Bounding H² instead of H: the Majorana–Hubbard model on a graph of six sites and six bonds

The γᵢ are Hermitian, with γᵢγⱼ + γⱼγᵢ = 2δᵢⱼ, and act on 8 states, of both fermion parities. A string is a Hermitian product such as iγ₁γ₂, and squares to 1. Enclose the lowest eigenvalue E₀ of
  (a) H = iγ₁γ₂ + iγ₂γ₃ + iγ₂γ₄ + 3iγ₂γ₅ + iγ₄γ₅ + iγ₅γ₆ − γ₁γ₂γ₄γ₅
  (b) H = −2iγ₁γ₂ − 2iγ₂γ₃ + iγ₂γ₄ + 2iγ₂γ₅ + iγ₄γ₅ + iγ₅γ₆ + 3γ₁γ₂γ₄γ₅

Bounds are rounded outwards (lower ones down, upper ones up). Percentages come from the rounded numbers as printed.

(a) A sum Σ aP of mutually anticommuting strings squares to Σ a², so it is at least −√(Σ a²). Splitting the terms into such groups,
  iγ₁γ₂ + iγ₂γ₃ + iγ₂γ₄ + 3iγ₂γ₅ ≥ −√(1 + 1 + 1 + 9) = −2√3
  −γ₁γ₂γ₄γ₅ + iγ₅γ₆ ≥ −√(1 + 1) = −√2
  iγ₄γ₅ ≥ −1
and E₀ ≥ −1 − √2 − 2√3 ≥ −5.8784.

In H², only commuting pairs leave cross terms:
  2(iγ₁γ₂)(iγ₄γ₅) = −2γ₁γ₂γ₄γ₅
  2(iγ₁γ₂)(iγ₅γ₆) = −2γ₁γ₂γ₅γ₆
  2(iγ₁γ₂)(−γ₁γ₂γ₄γ₅) = 2iγ₄γ₅
  2(iγ₂γ₃)(iγ₄γ₅) = −2γ₂γ₃γ₄γ₅
  2(iγ₂γ₃)(iγ₅γ₆) = −2γ₂γ₃γ₅γ₆
  2(iγ₂γ₄)(iγ₅γ₆) = −2γ₂γ₄γ₅γ₆
  2(iγ₂γ₄)(−γ₁γ₂γ₄γ₅) = 2iγ₁γ₅
  2(3iγ₂γ₅)(−γ₁γ₂γ₄γ₅) = −6iγ₁γ₄
  2(iγ₄γ₅)(−γ₁γ₂γ₄γ₅) = 2iγ₁γ₂
So H² = 15 − 6iγ₁γ₄ + 2iγ₁γ₅ − 2γ₁γ₂γ₄γ₅ − 2γ₁γ₂γ₅γ₆ + 2iγ₄γ₅ − 2γ₂γ₃γ₄γ₅ − 2γ₂γ₃γ₅γ₆ − 2γ₂γ₄γ₅γ₆ + 2iγ₁γ₂. Shifting H cancels γ₁γ₂γ₄γ₅, iγ₄γ₅ and iγ₁γ₂: (H − 1)² = 16 − 6iγ₁γ₄ + 2iγ₁γ₅ − 2γ₁γ₂γ₅γ₆ − 2γ₂γ₃γ₄γ₅ − 2γ₂γ₃γ₅γ₆ − 2iγ₂γ₃ − 6iγ₂γ₅ − 2γ₂γ₄γ₅γ₆ − 2iγ₂γ₄ − 2iγ₅γ₆.

Grouping again,
  −2iγ₂γ₃ − 2iγ₂γ₄ − 6iγ₂γ₅ ≤ √(4 + 4 + 36) = 2√11
  −6iγ₁γ₄ + 2iγ₁γ₅ − 2γ₂γ₃γ₄γ₅ − 2γ₂γ₄γ₅γ₆ ≤ √(36 + 4 + 4 + 4) = 4√3
  −2γ₁γ₂γ₅γ₆ − 2γ₂γ₃γ₅γ₆ ≤ √(4 + 4) = 2√2
  −2iγ₅γ₆ ≤ 2
Thus (H − 1)² ≤ 18 + 2√2 + 4√3 + 2√11 and E₀ ≥ −4.8643.

For an upper bound, start from the uniform mixture with iγ₁γ₄ = iγ₂γ₅ = −1. With c = cos θ and s = sin θ, U = exp(iθG/2) has U†PU = cP + i·sPG if P anticommutes with G. Apply U in turn for
  G = iγ₄γ₅, c₁ = 24/25, s₁ = −7/25
  G = γ₁γ₂γ₄γ₆, c₂ = 24/25, s₂ = 7/25
  G = iγ₃γ₅, c₃ = 40/41, s₃ = −9/41
Only products of the fixed strings have nonzero means in the starting state, so ⟨iγ₁γ₂⟩ = ⟨iγ₄γ₅⟩ = 0, ⟨iγ₂γ₃⟩ = c₁c₂s₃ = −5184/25625, ⟨iγ₂γ₄⟩ = s₁ = −7/25, ⟨iγ₂γ₅⟩ = −c₁c₂c₃ = −4608/5125, ⟨iγ₅γ₆⟩ = −s₂c₃ = −56/205, ⟨γ₁γ₂γ₄γ₅⟩ = c₂c₃ = 192/205. This gives ⟨H⟩ = −5184/25625 − 7/25 + 3·(−4608/5125) − 56/205 − 192/205 ≤ −4.3894.

Hence −4.8643 ≤ E₀ ≤ −4.3894, a gap of 11% of the trial energy's depth below the spectrum's mean (at 0). Numerically (uncertified) E₀ ≈ −4.7286, so the upper bound has 71% of the slack.

(b) Grouping the terms,
  −2iγ₁γ₂ − 2iγ₂γ₃ + iγ₂γ₄ + 2iγ₂γ₅ ≥ −√(4 + 4 + 1 + 4) = −√13
  3γ₁γ₂γ₄γ₅ + iγ₅γ₆ ≥ −√(9 + 1) = −√10
  iγ₄γ₅ ≥ −1
and E₀ ≥ −1 − √10 − √13 ≥ −7.7679.

The cross terms are
  2(−2iγ₁γ₂)(iγ₄γ₅) = 4γ₁γ₂γ₄γ₅
  2(−2iγ₁γ₂)(iγ₅γ₆) = 4γ₁γ₂γ₅γ₆
  2(−2iγ₁γ₂)(3γ₁γ₂γ₄γ₅) = 12iγ₄γ₅
  2(−2iγ₂γ₃)(iγ₄γ₅) = 4γ₂γ₃γ₄γ₅
  2(−2iγ₂γ₃)(iγ₅γ₆) = 4γ₂γ₃γ₅γ₆
  2(iγ₂γ₄)(iγ₅γ₆) = −2γ₂γ₄γ₅γ₆
  2(iγ₂γ₄)(3γ₁γ₂γ₄γ₅) = −6iγ₁γ₅
  2(2iγ₂γ₅)(3γ₁γ₂γ₄γ₅) = 12iγ₁γ₄
  2(iγ₄γ₅)(3γ₁γ₂γ₄γ₅) = −6iγ₁γ₂
So H² = 24 + 12iγ₁γ₄ − 6iγ₁γ₅ + 4γ₁γ₂γ₄γ₅ + 4γ₁γ₂γ₅γ₆ + 12iγ₄γ₅ + 4γ₂γ₃γ₄γ₅ + 4γ₂γ₃γ₅γ₆ − 2γ₂γ₄γ₅γ₆ − 6iγ₁γ₂. Shifting H cancels iγ₄γ₅: (H − 6)² = 60 + 12iγ₁γ₄ − 6iγ₁γ₅ − 32γ₁γ₂γ₄γ₅ + 4γ₁γ₂γ₅γ₆ + 18iγ₁γ₂ + 4γ₂γ₃γ₄γ₅ + 4γ₂γ₃γ₅γ₆ + 24iγ₂γ₃ − 24iγ₂γ₅ − 2γ₂γ₄γ₅γ₆ − 12iγ₂γ₄ − 12iγ₅γ₆.

Grouping again,
  18iγ₁γ₂ + 24iγ₂γ₃ − 12iγ₂γ₄ − 24iγ₂γ₅ ≤ √(324 + 576 + 144 + 576) = 18√5
  12iγ₁γ₄ − 6iγ₁γ₅ − 2γ₂γ₄γ₅γ₆ ≤ √(144 + 36 + 4) = 2√46
  −32γ₁γ₂γ₄γ₅ + 4γ₂γ₃γ₄γ₅ − 12iγ₅γ₆ ≤ √(1024 + 16 + 144) = 4√74
  4γ₁γ₂γ₅γ₆ + 4γ₂γ₃γ₅γ₆ ≤ √(16 + 16) = 4√2
Thus (H − 6)² ≤ 60 + 4√2 + 18√5 + 2√46 + 4√74 and E₀ ≥ −6.4049.

For an upper bound, start from the uniform mixture with iγ₁γ₄ = 1, iγ₂γ₅ = −1. Apply U in turn for
  G = iγ₃γ₅, c₁ = 12/13, s₁ = 5/13
  G = iγ₄γ₅, c₂ = 15/17, s₂ = −8/17
  G = iγ₂γ₄, c₃ = 12/13, s₃ = −5/13
  G = γ₁γ₂γ₄γ₆, c₄ = 40/41, s₄ = −9/41
Then ⟨iγ₁γ₂⟩ = −c₂s₃ = 75/221, ⟨iγ₂γ₃⟩ = s₁c₃c₄ = 2400/6929, ⟨iγ₂γ₄⟩ = c₁s₂ = −96/221, ⟨iγ₂γ₅⟩ = −c₁c₂c₃c₄ = −86400/117793, ⟨iγ₄γ₅⟩ = −c₁c₂s₃c₄ = 36000/117793, ⟨iγ₅γ₆⟩ = c₁s₄ = −108/533, ⟨γ₁γ₂γ₄γ₅⟩ = −c₁c₄ = −480/533. This gives ⟨H⟩ = −2·(75/221) − 2·(2400/6929) − 96/221 + 2·(−86400/117793) + 36000/117793 − 108/533 + 3·(−480/533) ≤ −5.8715.

Hence −6.4049 ≤ E₀ ≤ −5.8715, a gap of 9.1% of the trial energy's depth below the spectrum's mean (at 0). Numerically E₀ ≈ −6.2432, so the upper bound has 70% of the slack.